A lower bound worked in full for H₂PO⁻, (4e, 4o)

The model geometry is Cs, with these bond lengths in Å: P–O 1.54; each P–H 1.51. Angles: H1–P–H2 84°, H1–P–O 109°. H is the Coulomb Hamiltonian of 4 electrons in the 4 natural orbitals of a ¹A′ CASSCF/cc-pVDZ solution, with 11 inner orbitals (9 a′, 2 a″) kept full.

Orbitals (Cs labels; main atomic weights):
1 (a′): σ(P–H); H 1s 54%, P 3p 38%
2 (a″): σ(P–H); H 1s 63%, P 3p 31%
3 (a′): σ*(P–H); H 1s 42%, P 3p 33%
4 (a″): σ*(P–H); P 3p 49%, H 1s 36%

With E_pq = Σ_σ a†_pσ a_qσ, and leaving out the constant energy of the nuclei and inner orbitals, H = Σ h_pq E_pq + ½ Σ (pq|rs)(E_pq E_rs − δ_qr E_ps). The integrals below, rounded to whole millihartrees (mEh), define this finite model, whose lower bounds say nothing about the continuum. Those not related to them by permutation symmetry are zero.
h₁₁ = −1445, h₂₂ = −1337, h₃₃ = −823, h₄₄ = −759, h₁₃ = 21, h₂₄ = −49
(11|11) = 440, (22|22) = 418, (33|33) = 479, (44|44) = 426, (11|22) = 414, (11|33) = 444, (11|44) = 400, (22|33) = 424, (22|44) = 407, (33|44) = 427
(12|12) = 124, (13|13) = 85, (14|14) = 52, (23|23) = 70, (24|24) = 85, (34|34) = 113
(11|24) = 37, (12|14) = 56, (12|23) = 67, (12|34) = 110, (13|22) = 23, (13|24) = 70, (13|33) = 1, (13|44) = 12, (14|23) = 58, (14|34) = 59, (22|24) = 32, (23|34) = 70, (24|33) = 39, (24|44) = 13

Enclose its lowest singlet energy E by a trial state and a certificate short enough to check.

Energy bounds are rounded outwards (lower ones down, upper ones up), and floors on eigenvalues and the certificate's constant are rounded down. Gaps come from the printed energies.

The determinant Φ with occupations |2200⟩ has E₀ = 2h₁₁ + 2h₂₂ + (11|11) + (22|22) + 4(11|22) − 2(12|12) = −3298. These orthogonal functions have its spin:
E₄₂²Φ/2, with coupling to Φ (24|24) = 85, lies −2h₂₂ + 2h₄₄ − (22|22) + (44|44) − 4(11|22) + 4(11|44) + 2(12|12) − 2(14|14) = 1252 above it
E₃₁²Φ/2, with coupling to Φ (13|13) = 85, lies −2h₁₁ + 2h₃₃ − (11|11) + (33|33) − 4(11|22) + 4(22|33) + 2(12|12) − 2(23|23) = 1431 above it
E₃₁E₄₂Φ, with squared norm 4 and coupling to Φ 4(13|24) − 2(14|23) = 164
E₃₂²Φ/2, with coupling to Φ (23|23) = 70
E₄₁²Φ/2, with coupling to Φ (14|14) = 52
On Φ and these, H − E₀ has the lower triangle [0; 85, 1252; 85, 0, 1431; 164, 60, 60, 5762; 70, 113, 124, −336, 1287; 52, 124, 113, −336, 0, 1408]. The coefficients 1, −0.06, −0.05, −0.03, −0.05, −0.04 give E ≤ −3298 − 20.0324/1.0138 ≤ −3317.75. Full CI, which is numerically exact, gives E ≤ −3328.546, so the correlation energy E₀ − E is 30.546 mEh.

On 4 electrons, H is a sum over pairs of K = (h + h′)/3 + v, where h and h′ act on the pair's two electrons and v is their repulsion. A singlet has on average 3 singlet and 3 triplet pairs. Each costs at least K's lowest eigenvalue for its spin (the D condition). The normalized pair 11 has 2×(−1445)/3 + 440 = −523.3, and 12 has (−1445 − 1337)/3 + 414 ± 124. Here are K's blocks, as rounded lower triangles, each with a floor on its eigenvalues that was proved by exact elimination.
Singlet 11, 13, 22, 24, 33, 44: [−523.3; 9.9, −227.0; 124.0, 94.8, −473.3; 79.2, 168.0, 22.2, −206.7; 85.0, 11.3, 70.0, 99.0, −69.7; 52.0, 83.4, 85.0, −4.7, 113.0, −80.0] ≥ −644.2
Singlet 12, 14, 23, 34: [−389.3; 76.7, −282.7; 97.0, 180.0, −226.0; 128.0, 78.0, 92.7, 12.7] ≥ −449.8
Triplet 12, 14, 23, 34: [−637.3; −35.3, −386.7; 37.0, 40.0, −366.0; 12.0, −40.0, 47.3, −213.3] ≥ −648.7
Triplet 13, 24: [−397.0; 52.0, −376.7] ≥ −439.9
So E ≥ −3×644.2 − 3×648.7 = −3878.7, a gap of 1801% of the correlation energy.

Holes give the Q condition. The full shell has the Fock elements F₁₁ = −1445 + 440 + 2×414 − 124 + 2×444 − 85 + 2×400 − 52 = 1250, F₂₂ = −1337 + 418 + 2×414 − 124 + 2×424 − 70 + 2×407 − 85 = 1292, F₃₃ = −823 + 479 + 2×444 − 85 + 2×424 − 70 + 2×427 − 113 = 1978, F₄₄ = −759 + 426 + 2×400 − 52 + 2×407 − 85 + 2×427 − 113 = 1885, F₁₃ = −34 and F₂₄ = 22, and the energy tr(h + F) = 2041. Its 4 holes have −F for h and the same repulsion, and form 3 singlet and 3 triplet pairs.
Singlet 11, 13, 22, 24, 33, 44: [−393.3; 16.0, −547.0; 124.0, 94.8, −443.3; 79.2, 168.0, 34.9, −567.0; 85.0, 17.4, 70.0, 99.0, −839.7; 52.0, 83.4, 85.0, 8.0, 113.0, −830.7] ≥ −973.9
Singlet 12, 14, 23, 34: [−309.3; 85.7, −593.0; 101.3, 180.0, −596.0; 128.0, 82.3, 101.7, −747.7] ≥ −810.3
Triplet 12, 14, 23, 34: [−557.3; −26.3, −697.0; 32.7, 40.0, −736.0; 12.0, −35.7, 38.3, −973.7] ≥ −985.8
Triplet 13, 24: [−717.0; 52.0, −737.0] ≥ −780.0
So E ≥ 2041 − 3×973.9 − 3×985.8 = −3838.1, a gap of 1668%.

Subtracting squares first does better. Let γ_pq = ⟨E_pq⟩ and Γ_pq,rs = Σ_στ ⟨a†_pσ a†_qτ a_sτ a_rσ⟩ = Γ_qp,sr = Γ_rs,pq in a real state, so that ⟨H⟩ = Σ h_pq γ_pq + ½ Σ (pr|qs) Γ_pq,rs. ‖B‖² is ⟨B†B⟩ summed over any spin components, P†_pq = a†_p↑a†_q↓ + a†_q↑a†_p↓ (one term if p = q), and σ_pq = a†_p σ a_q with Pauli's matrices.
s₁ = ‖P†₁₂ + 0.36P†₁₄ + 0.35P†₂₃ + 0.11P†₃₄‖² = 2.5284 − 1.1296γ₁₁ − 1.1225γ₂₂ − 0.1346γ₃₃ − 0.1417γ₄₄ − 0.7792γ₁₃ − 0.797γ₂₄ + Γ₁₂,₁₂ + Γ₁₂,₂₁ + 0.1296Γ₁₄,₁₄ + 0.1296Γ₁₄,₄₁ + 0.1225Γ₂₃,₂₃ + 0.1225Γ₂₃,₃₂ + 0.0121Γ₃₄,₃₄ + 0.0121Γ₃₄,₄₃ + 0.72Γ₁₂,₁₄ + 0.7Γ₁₂,₂₃ + 0.7Γ₁₂,₃₂ + 0.22Γ₁₂,₃₄ + 0.72Γ₁₂,₄₁ + 0.22Γ₁₂,₄₃ + 0.252Γ₁₄,₂₃ + 0.252Γ₁₄,₃₂ + 0.0792Γ₁₄,₃₄ + 0.0792Γ₁₄,₄₃ + 0.077Γ₂₃,₃₄ + 0.077Γ₂₃,₄₃
s₂ = ‖P†₂₂ + 0.99P†₁₁ + 0.14P†₃₃ + 0.11P†₄₄‖² = 2.0118 − 0.9801γ₁₁ − γ₂₂ − 0.0196γ₃₃ − 0.0121γ₄₄ + 0.49005Γ₁₁,₁₁ + 0.5Γ₂₂,₂₂ + 0.0098Γ₃₃,₃₃ + 0.00605Γ₄₄,₄₄ + 0.99Γ₁₁,₂₂ + 0.1386Γ₁₁,₃₃ + 0.1089Γ₁₁,₄₄ + 0.14Γ₂₂,₃₃ + 0.11Γ₂₂,₄₄ + 0.0154Γ₃₃,₄₄
s₃ = ‖P†₁₃ + 0.76P†₂₄ + 0.56P†₂₂ + 0.05P†₄₄‖² = 3.4713 − γ₁₁ − 0.8912γ₂₂ − γ₃₃ − 0.5801γ₄₄ − 0.9272γ₂₄ + Γ₁₃,₁₃ + Γ₁₃,₃₁ + 0.1568Γ₂₂,₂₂ + 0.5776Γ₂₄,₂₄ + 0.5776Γ₂₄,₄₂ + 0.00125Γ₄₄,₄₄ + 1.12Γ₁₃,₂₂ + 1.52Γ₁₃,₂₄ + 1.52Γ₁₃,₄₂ + 0.1Γ₁₃,₄₄ + 0.8512Γ₂₂,₂₄ + 0.028Γ₂₂,₄₄ + 0.076Γ₂₄,₄₄
s₄ = ‖P†₂₄ + 0.83P†₁₁ + 0.8P†₁₃ + 0.09P†₃₃‖² = 3.977 − 1.3289γ₁₁ − γ₂₂ − 0.6481γ₃₃ − γ₄₄ − 1.472γ₁₃ + 0.34445Γ₁₁,₁₁ + 0.64Γ₁₃,₁₃ + 0.64Γ₁₃,₃₁ + Γ₂₄,₂₄ + Γ₂₄,₄₂ + 0.00405Γ₃₃,₃₃ + 1.328Γ₁₁,₁₃ + 1.66Γ₁₁,₂₄ + 0.0747Γ₁₁,₃₃ + 1.6Γ₁₃,₂₄ + 0.144Γ₁₃,₃₃ + 1.6Γ₁₃,₄₂ + 0.18Γ₂₄,₃₃
s₅ = ‖σ₁₂ + 0.98σ₃₄ + 0.89σ₂₁ + 0.87σ₄₃‖² = 2.3763γ₁₁ + 3γ₂₂ + 2.2707γ₃₃ + 2.8812γ₄₄ − 3.5842Γ₁₂,₁₂ − 1.7921Γ₁₂,₂₁ − 3.4346Γ₃₄,₃₄ − 1.7173Γ₃₄,₄₃ − 5.34Γ₁₁,₂₂ − 3.4844Γ₁₃,₂₄ − 6.9688Γ₁₃,₄₂ − 3.5086Γ₁₄,₂₃ − 7.0172Γ₁₄,₃₂ − 5.1156Γ₃₃,₄₄
s₆ = ‖P†₁₄ + 0.66P†₂₃ − 0.58P†₁₂ − 0.06P†₃₄‖² = 3.5512 − 1.3364γ₁₁ − 0.772γ₂₂ − 0.4392γ₃₃ − 1.0036γ₄₄ + 0.8856γ₁₃ + 1.2392γ₂₄ + 0.3364Γ₁₂,₁₂ + 0.3364Γ₁₂,₂₁ + Γ₁₄,₁₄ + Γ₁₄,₄₁ + 0.4356Γ₂₃,₂₃ + 0.4356Γ₂₃,₃₂ + 0.0036Γ₃₄,₃₄ + 0.0036Γ₃₄,₄₃ − 1.16Γ₁₂,₁₄ − 0.7656Γ₁₂,₂₃ − 0.7656Γ₁₂,₃₂ + 0.0696Γ₁₂,₃₄ − 1.16Γ₁₂,₄₁ + 0.0696Γ₁₂,₄₃ + 1.32Γ₁₄,₂₃ + 1.32Γ₁₄,₃₂ − 0.12Γ₁₄,₃₄ − 0.12Γ₁₄,₄₃ − 0.0792Γ₂₃,₃₄ − 0.0792Γ₂₃,₄₃
s₇ = ‖E₂₄ + 0.57E₁₃ + 0.14E₄₂ + 0.13E₃₁‖² = 0.0169γ₁₁ + 0.0196γ₂₂ + 0.3249γ₃₃ + γ₄₄ + 0.3418Γ₁₃,₃₁ + 1.0196Γ₂₄,₄₂ + 0.1482Γ₁₁,₃₃ + 0.4196Γ₁₂,₃₄ + 1.1764Γ₁₄,₃₂ + 0.28Γ₂₂,₄₄
s₈ = ‖E₁₃ − 0.58E₂₄ + 0.06E₃₁ + 0.02E₄₂‖² = 0.0036γ₁₁ + 0.0004γ₂₂ + γ₃₃ + 0.3364γ₄₄ + 1.0036Γ₁₃,₃₁ + 0.3368Γ₂₄,₄₂ + 0.12Γ₁₁,₃₃ − 0.0296Γ₁₂,₃₄ − 1.1576Γ₁₄,₃₂ − 0.0232Γ₂₂,₄₄
s₉ = ‖P†₂₃ − 0.71P†₁₄ − 0.09P†₁₂ − 0.02P†₃₄‖² = 3.0252 − 0.5122γ₁₁ − 1.0081γ₂₂ − 1.0004γ₃₃ − 0.5045γ₄₄ + 0.1516γ₁₃ − 0.0878γ₂₄ + 0.0081Γ₁₂,₁₂ + 0.0081Γ₁₂,₂₁ + 0.5041Γ₁₄,₁₄ + 0.5041Γ₁₄,₄₁ + Γ₂₃,₂₃ + Γ₂₃,₃₂ + 0.0004Γ₃₄,₃₄ + 0.0004Γ₃₄,₄₃ + 0.1278Γ₁₂,₁₄ − 0.18Γ₁₂,₂₃ − 0.18Γ₁₂,₃₂ + 0.0036Γ₁₂,₃₄ + 0.1278Γ₁₂,₄₁ + 0.0036Γ₁₂,₄₃ − 1.42Γ₁₄,₂₃ − 1.42Γ₁₄,₃₂ + 0.0284Γ₁₄,₃₄ + 0.0284Γ₁₄,₄₃ − 0.04Γ₂₃,₃₄ − 0.04Γ₂₃,₄₃

In ⟨H⟩ − 239.5s₁ − 250.4s₂ − 106s₃ − 60s₄ − 23.9s₅ − 61.5s₆ − 58s₇ − 25s₈ − s₉, these coefficients change:
constant: −2.5284×239.5 − 2.0118×250.4 − 3.4713×106 − 3.977×60 − 3.5512×61.5 − 3.0252×1 ≥ −1937.31
γ₁₁: −1445 + 1.1296×239.5 + 0.9801×250.4 + 106 + 1.3289×60 − 2.3763×23.9 + 1.3364×61.5 − 0.0169×58 − 0.0036×25 + 0.5122×1 ≈ −718.47
γ₂₂: −1337 + 1.1225×239.5 + 250.4 + 0.8912×106 + 60 − 3×23.9 + 0.772×61.5 − 0.0196×58 − 0.0004×25 + 1.0081×1 ≈ −687.65
γ₃₃: −823 + 0.1346×239.5 + 0.0196×250.4 + 106 + 0.6481×60 − 2.2707×23.9 + 0.4392×61.5 − 0.3249×58 − 25 + 1.0004×1 ≈ −711.07
γ₄₄: −759 + 0.1417×239.5 + 0.0121×250.4 + 0.5801×106 + 60 − 2.8812×23.9 + 1.0036×61.5 − 58 − 0.3364×25 + 0.5045×1 ≈ −673.59
γ₁₃: 42 + 0.7792×239.5 + 1.472×60 − 0.8856×61.5 − 0.1516×1 ≈ 262.32
γ₂₄: −98 + 0.797×239.5 + 0.9272×106 − 1.2392×61.5 + 0.0878×1 ≈ 115.04
Γ₁₁,₁₁: 220 − 0.49005×250.4 − 0.34445×60 ≈ 76.62
Γ₁₂,₁₂: 414 − 239.5 + 3.5842×23.9 − 0.3364×61.5 − 0.0081×1 ≈ 239.47
Γ₁₂,₂₁: 124 − 239.5 + 1.7921×23.9 − 0.3364×61.5 − 0.0081×1 ≈ −93.37
Γ₁₃,₁₃: 444 − 106 − 0.64×60 = 299.6
Γ₁₃,₃₁: 85 − 106 − 0.64×60 − 0.3418×58 − 1.0036×25 ≈ −104.31
Γ₁₄,₁₄: 400 − 0.1296×239.5 − 61.5 − 0.5041×1 ≈ 306.96
Γ₁₄,₄₁: 52 − 0.1296×239.5 − 61.5 − 0.5041×1 ≈ −41.04
Γ₂₂,₂₂: 209 − 0.5×250.4 − 0.1568×106 ≈ 67.18
Γ₂₃,₂₃: 424 − 0.1225×239.5 − 0.4356×61.5 − 1 ≈ 366.87
Γ₂₃,₃₂: 70 − 0.1225×239.5 − 0.4356×61.5 − 1 ≈ 12.87
Γ₂₄,₂₄: 407 − 0.5776×106 − 60 ≈ 285.77
Γ₂₄,₄₂: 85 − 0.5776×106 − 60 − 1.0196×58 − 0.3368×25 ≈ −103.78
Γ₃₃,₃₃: 239.5 − 0.0098×250.4 − 0.00405×60 ≈ 236.8
Γ₃₄,₃₄: 427 − 0.0121×239.5 + 3.4346×23.9 − 0.0036×61.5 − 0.0004×1 ≈ 505.97
Γ₃₄,₄₃: 113 − 0.0121×239.5 + 1.7173×23.9 − 0.0036×61.5 − 0.0004×1 ≈ 150.92
Γ₄₄,₄₄: 213 − 0.00605×250.4 − 0.00125×106 ≈ 211.35
Γ₁₁,₁₃: −1.328×60 = −79.68
Γ₁₁,₂₂: 124 − 0.99×250.4 + 5.34×23.9 = 3.73
Γ₁₁,₂₄: 112 − 1.66×60 = 12.4
Γ₁₁,₃₃: 85 − 0.1386×250.4 − 0.0747×60 − 0.1482×58 − 0.12×25 ≈ 34.22
Γ₁₁,₄₄: 52 − 0.1089×250.4 ≈ 24.73
Γ₁₂,₁₄: 74 − 0.72×239.5 + 1.16×61.5 − 0.1278×1 ≈ −27.23
Γ₁₂,₂₃: 134 − 0.7×239.5 + 0.7656×61.5 + 0.18×1 ≈ 13.61
Γ₁₂,₃₂: 46 − 0.7×239.5 + 0.7656×61.5 + 0.18×1 ≈ −74.39
Γ₁₂,₃₄: 140 − 0.22×239.5 − 0.0696×61.5 − 0.4196×58 + 0.0296×25 − 0.0036×1 ≈ 59.43
Γ₁₂,₄₁: 112 − 0.72×239.5 + 1.16×61.5 − 0.1278×1 ≈ 10.77
Γ₁₂,₄₃: 116 − 0.22×239.5 − 0.0696×61.5 − 0.0036×1 ≈ 59.03
Γ₁₃,₂₂: 134 − 1.12×106 = 15.28
Γ₁₃,₂₄: 220 − 1.52×106 − 1.6×60 + 3.4844×23.9 ≈ 46.16
Γ₁₃,₃₃: 2 − 0.144×60 = −6.64
Γ₁₃,₄₂: 116 − 1.52×106 − 1.6×60 + 6.9688×23.9 ≈ 25.43
Γ₁₃,₄₄: 118 − 0.1×106 = 107.4
Γ₁₄,₂₃: 220 − 0.252×239.5 + 3.5086×23.9 − 1.32×61.5 + 1.42×1 ≈ 163.74
Γ₁₄,₃₂: 140 − 0.252×239.5 + 7.0172×23.9 − 1.32×61.5 − 1.1764×58 + 1.1576×25 + 1.42×1 ≈ 128.31
Γ₁₄,₃₄: 24 − 0.0792×239.5 + 0.12×61.5 − 0.0284×1 ≈ 12.38
Γ₁₄,₄₃: 118 − 0.0792×239.5 + 0.12×61.5 − 0.0284×1 ≈ 106.38
Γ₂₂,₂₄: 64 − 0.8512×106 ≈ −26.23
Γ₂₂,₃₃: 70 − 0.14×250.4 ≈ 34.94
Γ₂₂,₄₄: 85 − 0.11×250.4 − 0.028×106 − 0.28×58 + 0.0232×25 ≈ 38.83
Γ₂₃,₃₄: 140 − 0.077×239.5 + 0.0792×61.5 + 0.04×1 ≈ 126.47
Γ₂₃,₄₃: 78 − 0.077×239.5 + 0.0792×61.5 + 0.04×1 ≈ 64.47
Γ₂₄,₃₃: 140 − 0.18×60 = 129.2
Γ₂₄,₄₄: 26 − 0.076×106 ≈ 17.94
Γ₃₃,₄₄: 113 − 0.0154×250.4 + 5.1156×23.9 ≈ 231.41
Sharing each, unrounded, among its equal moments gives new integrals, and a new K.
Singlet 11, 13, 22, 24, 33, 44: [−325.73; 5.49, −281.23; 3.73, 10.80, −324.08; 8.77, 35.80, 8.57, −271.76; 34.22, 57.13, 34.94, 91.36, −0.44; 24.73, 75.94, 38.83, 39.80, 231.41, −26.35] ≥ −329.37
Singlet 12, 14, 23, 34: [−322.61; 10.95, −198.11; 13.33, 146.02, −86.50; 59.23, 103.10, 114.64, 195.34] ≥ −329.32
Triplet 12, 14, 23, 34: [−135.88; 0.17, −116.02; 0.28, 17.72, −112.24; 0.20, −3.28, 11.83, −106.51] ≥ −135.89
Triplet 13, 24: [−72.60; 10.36, −64.19] ≥ −79.58
So E ≥ −1937.31 − 3×329.37 − 3×135.89 = −3333.09, a gap of 15%, and with the short trial state −3333.09 ≤ E ≤ −3317.75.

What each square buys, with the weights optimized afresh each time:
square | E ≥ with those up to it | E ≥ with all but it
s₁ | −3612 | −3619
s₂ | −3439.3 | −3575
s₃ | −3408.9 | −3387.6
s₄ | −3381.6 | −3367.7
s₅ | −3372.4 | −3379.3
s₆ | −3342.4 | −3372.0
s₇ | −3333.3 | −3342.4
s₈ | −3332.9 | −3333.3
s₉ | −3332.9 | −3332.9

A semidefinite program over all squares of aa, a†a† and a†a (DQG) certifies −3329.104 (a gap of 1.8%, in 0.02 s). Adding T1 and T2′, the sums of two squares of cubic operators whose three-electron terms cancel, gives −3328.547 (exact but for rounding).